Delsarte–Yudin and Cohn–Woo three-point bounds for 19 particles on the sphere S⁶ with the Gaussian core exp(−2.5r²)

N = 19 classical particles lie on the unit sphere in ℝ⁷, and r is the chord between two. The energy E sums exp(−2.5r²) over all 171 pairs, and E₀ is its minimum.

Bounds are rounded outwards (lower ones down, upper ones up). The percentages that pairs and triples leave or close come from the printed bounds.

With t = x·y = 1 − r²/2, a pair has f(t) = exp(5t − 5). The zonal polynomials of S⁶ are P₁ = t, P₂ = (7t² − 1)/6, P₃ = (3t³ − t)/2, P₄ = (33t⁴ − 18t² + 1)/16, … By the addition theorem, each structure factor S_k = 1 + (2/19) Σ_pairs P_k(t) is a sum of squares. For h = Σ c_k P_k,
E = 180.5 c₀ − 9.5 h(1) + Σ_pairs (f − h) + 9.5 Σ_(k≥1) c_k S_k,
so E₀ ≥ 180.5 c₀ − 9.5 h(1) if h ≤ f and c₁, c₂, … ≥ 0.

Where should h touch f? The uniform moments are ⟨t^j⟩ = 0, 1/7, 0, 1/21, … If S₁ to S_m vanished, a particle's 18 partners would have Σ t^j = 19⟨t^j⟩ − 1 = −1, 12/7, −1, −2/21, … up to j = m. Rule m, the Gauss or Radau quadrature for these sums, puts w partners at each root t of a polynomial. As f's derivatives are nonnegative, its Hermite interpolant there is an h ≤ f. Each has c_k ≥ 0, and proves E₀ ≥ 9.5 Σ w f. The last column is the rule's own 1 + Σ w P_(m+1)(t), which no real configuration can make negative. All entries are calculated from the unrounded t and w.
m | polynomial | t (w) | f(t) | lower bound | S_(m+1)
1 | 18t + 1 | −1/18 (18) | 0.005104 | 0.872 | −1.9
2 | (t + 1)(119t − 5) | −1 (1.69), 0.042 (16.31) | 4.540×10⁻⁵, 0.008313 | 1.289 | −1.0
3 | 77t² + 42t − 5 | −0.646 (3.76), 0.101 (14.24) | 0.0002666, 0.01114 | 1.515 | 1.6
At m = 4, the rule has a root outside (−1, 1). Rule 3 has S₅ = 1.7, S₆ = 0.49, S₇ = 0.77, S₈ = 1.2, S₉ = 1.1, and nothing negative up to k = 16, so by duality those degrees add nothing.

For an explicit h of degree 3, round the nodes to −0.6, −0.6, 0.1, 0.1 (doubled where h is tangent). Calculated unrounded and shown to 5 decimals, f's divided differences are
order 0: 0.00034, 0.00034, 0.01111, 0.01111
order 1: 0.00168, 0.01539, 0.05554
order 2: 0.01959, 0.05736
order 3: 0.05396
h = 0.00034 + 0.00168(t + 0.6) + 0.01959(t + 0.6)² + 0.05396(t + 0.6)²(t − 0.1)
= 0.00645 + 0.03814t + 0.07895t² + 0.05396t³
= 0.01773 + 0.05612 P₁ + 0.06767 P₂ + 0.03597 P₃.
Here f − h = (t + 0.6)²(t − 0.1)² f⁽⁴⁾(ξ)/24 ≥ 0, h(1) = 0.1775 and E₀ ≥ 1.51.

Could real particles follow rule 3? Call its shells A, B. The polynomials ℓ_a = Σ ℓ_ak P_k that are 1 on shell a and 0 on the others are 0.1347 − 1.3396 P₁, 0.8653 + 1.3396 P₁. Sums of their products would be uniform averages, so a pair in shell c, at t, would carry 19 Σ ℓ_ak ℓ_bk P_k(t)/n_k − ℓ_a(1)δ_bc − ℓ_b(1)δ_ac triangles with the other sides a and b, where n_k = 1, 7 counts harmonics. The table uses the unrounded t and ℓ.
ab on c | Gram determinant | count
AA on A | −0.791 | −0.392
AB on A | 0.239 | 3.155
BB on A | 0.549 | 11.081
AA on B | 0.239 | 0.834
AB on B | 0.549 | 2.929
BB on B | 0.972 | 10.307
The count is negative for AA on A. About one particle, each of its B partners would see others at azimuthal cosines −0.663 (×2.929), 0.091 (×10.307), so (from the unrounded values) their structure factors on S⁵ would start 0, 0, 0.25, 1.55, 1.7, 0.42.

For three distinct particles x, y, z let u = x·y, v = x·z, p = y·z − uv and q = (1 − u²)(1 − v²). The zonal polynomials of the azimuths about x become Q₀ = 1, Q₁ = p, Q₂ = (6p² − q)/5, Q₃ = (8p³ − 3pq)/5, Q₄ = (80p⁴ − 48p²q + 3q²)/35, Q₅ = (24p⁵ − 20p³q + 3pq²)/7, … Averaged over triples, M_k[i, j] = 17⟨u^i v^j Q_k⟩ + ⟨u^(i+j) (1 − u²)^k⟩ is positive semidefinite, by the same addition theorem, and the Gram determinant requires q ≥ p². A semidefinite program adds this up to total degree D, and interval arithmetic verifies its bound.
D | moments | nearest shells t (w) with w > 0.06, uncertified | lower bound | seconds
6 | 22 | −1 (0.3), −0.6 (3.5), 0.01 (4.3), 0.13 (10) | 1.5469 | 0.2
8 | 40 | −0.68 (2.9), −0.29 (2.2), 0.12 (12.8), 0.49 (0.1) | 1.6075 | 0.5
10 | 66 | −0.8 (0.4), −0.6 (3.3), −0.03 (5), 0.16 (9.3) | 1.6146 | 0.5
12 | 101 | −0.84 (0.2), −0.62 (3.3), −0.32 (0.4), 0.01 (6.6), 0.18 (7.4) | 1.6159 | 1.5
14 | 146 | −0.65 (2.7), −0.5 (1.1), 0.0007 (6.3), 0.17 (7.9) | 1.6166 | 3.4
16 | 203 | …, −0.65 (2.9), −0.48 (0.8), −0.005 (6.4), 0.14 (3.1), 0.19 (4.8) | 1.6171 | 13
At D = 14 and 16 the partners aren't all resolved into sharp shells. Each t is a group's mean, and the rms spread about the means is 0.03 and 0.03.

The best of 1000 numerical descents has, numerically, 9 kinds of site, with t from −0.837 to 0.224. Its verified energy gives 1.6171 ≤ E₀ ≤ 1.6440. Pairs alone leave 7.8% of the upper bound. Triples close 24.7% of that at D = 6, 71.7% at D = 8, 77.2% at D = 10, 78.2% at D = 12, 78.8% at D = 14 and 79.1% at D = 16, leaving 1.6%.

At D = 8 the gain over pairs (uncertified) falls to 52% without M₀, 30% without M₁ and 73% without M₂. It stays above 95% without any one of q ≥ p², M₃ and M₄. At D = 16, S₁ to S₅ are 0, 0.0059, 0.13, 1.5, 1.5 in the relaxed optimum (where 0 means under 10⁻⁴) and 9.2×10⁻⁵, 0.0047, 0.22, 1.4, 1.5 in the trial. On the trial, the certificate's slack comes from penalized triangles (67%), M₂ (14%), M₁ (10%), M₀ (6%) and smaller terms (3%).